Replacing the long-range repulsion in a 12-dot piece of the triangular lattice by a short-range lower bound

The dots, with one orbital each, lie on a triangular grid:

   1       2   3
 4   5   6       7
   8       9  10
11  12

The 15 nearest-neighbour bonds are 2–3, 4–5–6, 9–10, 11–12, 1–4, 1–5, 2–6, 3–7, 4–8, 5–8, 6–9, 7–10, 8–11 and 8–12. The Hamiltonian is H = −t Σ hᵢⱼ + U Σ nᵢ↑nᵢ↓ + Σ Vᵢⱼnᵢnⱼ, where hᵢⱼ = Σσ (c†ᵢσ cⱼσ + h.c.) hops along a bond. Here t = 1 and U = 12, so energies are in units of t. The last sum has each pair of dots once. At r spacings apart, Vᵢⱼ is 4/r rounded to 0.01.

E₀ is the lowest energy of this finite extended Hubbard model with four electrons. How much of the repulsion can a short-range model keep, while staying below it as an operator?

Bounds are rounded outwards (lower ones down, upper ones up), and the uniform repulsion W is rounded down. Errors come from the printed numbers.

Up to one-body terms the repulsion is ½Σᵢⱼ Vᵢⱼnᵢnⱼ, with Vᵢᵢ = U. Some of its rows are:
dot 1: 12.00, 2.00, 1.33, 4.00, 4.00, 2.31, 1.11, 2.31, 1.51, 1.15, 1.51, 1.51
dot 2: 2.00, 12.00, 4.00, 1.51, 2.31, 4.00, 2.31, 1.51, 2.31, 2.00, 1.11, 1.33
dot 3: 1.33, 4.00, 12.00, 1.11, 1.51, 2.31, 4.00, 1.15, 2.00, 2.31, 0.92, 1.11
dot 4: 4.00, 1.51, 1.11, 12.00, 4.00, 2.00, 1.00, 4.00, 1.51, 1.11, 2.31, 2.00
dot 5: 4.00, 2.31, 1.51, 4.00, 12.00, 4.00, 1.33, 4.00, 2.31, 1.51, 2.00, 2.31
dot 6: 2.31, 4.00, 2.31, 2.00, 4.00, 12.00, 2.00, 2.31, 4.00, 2.31, 1.51, 2.00

Put xᵢ = nᵢ − ρᵢ, with ρ = (0.37, 0.32, 0.46, 0.36, 0.23, 0.15, 0.37, 0.25, 0.23, 0.47, 0.48, 0.31) rounded from the density of H's numerical ground state, so that Σxᵢ = 0; all eigenvalues below are on such neutral vectors. If V − W is positive semidefinite on them, dropping ½x·(V − W)x can only lower the energy. This is Onsager's argument, and it leaves the repulsion W and a one-body potential. The simpler model's ground state, tried in the full H, also gives an upper bound. A uniform on-site W can be as large as V's least eigenvalue, 6.408, whose charge pattern is (0.19, −0.33, 0.25, −0.03, −0.45, 0.53, −0.22, 0.28, −0.33, 0.25, −0.10, −0.03). With W = 6.4, the dropped term's mean in H's numerical ground state is spread over V's eigenvectors as follows.

eigenvalue v | ⟨x²⟩ along it | ½(v − 6.4)⟨x²⟩
6.408 | 0.2676 | 0.001
6.778 | 0.3247 | 0.061
7.203 | 0.3523 | 0.141
7.613 | 0.3659 | 0.222
7.945 | 0.3439 | 0.266
8.160 | 0.2944 | 0.259
8.667 | 0.2766 | 0.314
11.215 | 0.1276 | 0.307
11.632 | 0.1336 | 0.349
13.736 | 0.0797 | 0.292
18.253 | 0.0180 | 0.107

A small semidefinite program then chooses, for each of three ranges, a W that is positive semidefinite on neutral vectors and makes that mean nearly least, and V − W ⪰ 0 is checked exactly after rounding. The longest-ranged W is not shown. The table has each entry where some W isn't 0.

dot or pair | V | W on-site | W up to one bond
1 | 12.00 | 7.02 | 9.84
2 | 12.00 | 7.28 | 8.90
3 | 12.00 | 6.43 | 9.61
4 | 12.00 | 7.54 | 9.16
5 | 12.00 | 6.70 | 8.72
6 | 12.00 | 4.44 | 8.78
7 | 12.00 | 6.72 | 9.46
8 | 12.00 | 5.88 | 8.63
9 | 12.00 | 6.74 | 8.67
10 | 12.00 | 6.69 | 9.45
11 | 12.00 | 7.95 | 9.91
12 | 12.00 | 7.50 | 9.76
1–4 | 4.00 | 0 | 1.84
1–5 | 4.00 | 0 | 1.43
2–3 | 4.00 | 0 | 1.71
2–6 | 4.00 | 0 | 1.47
3–7 | 4.00 | 0 | 1.72
4–5 | 4.00 | 0 | 1.41
4–8 | 4.00 | 0 | 1.02
5–6 | 4.00 | 0 | 1.20
5–8 | 4.00 | 0 | 1.08
6–9 | 4.00 | 0 | 1.54
7–10 | 4.00 | 0 | 1.69
8–11 | 4.00 | 0 | 1.53
8–12 | 4.00 | 0 | 1.55
9–10 | 4.00 | 0 | 1.60
11–12 | 4.00 | 0 | 2.17

Each interacting model's energy is certified by Cholesky factorization in every spin sector, in about 2.3 s. The best determinant found, which breaks spin symmetry with |n↑ − n↓| up to 0.62, gives 2.874, which is 0.466 above the last row's upper bound. Errors are measured from that bound, as shares of this correlation energy.

W | largest eigenvalue of V − W | dropped term's mean in H's state | Σ⟨nᵢ↑nᵢ↓⟩ in the simpler model | E₀ ≥ | E₀ ≤ | lower bound's error
none (Hartree) | 18.25 | 10.590 | 0.45 | −10.603 | 8.941 | 2792%
uniform on-site | 11.85 | 2.319 | 0.05 | −0.236 | 2.956 | 567%
on-site | 11.46 | 1.748 | 0.05 | 0.217 | 3.143 | 470%
up to one bond | 5.52 | 0.487 | 0.02 | 1.903 | 2.428 | 108%
up to two bonds | 3.89 | 0.218 | 0.02 | 2.181 | 2.418 | 49%
all of V | 0.00 | 0.000 | 0.02 | 2.407 | 2.408 | –

Cutting V off in the fluctuations x, while keeping the one-body potential, isn't safe. Taking U alone or U and the bonds' Vᵢⱼ as W leaves least eigenvalues of −5.59 and −5.51 in V − W, and gives energies of about 7.024 and 2.534, both above E₀.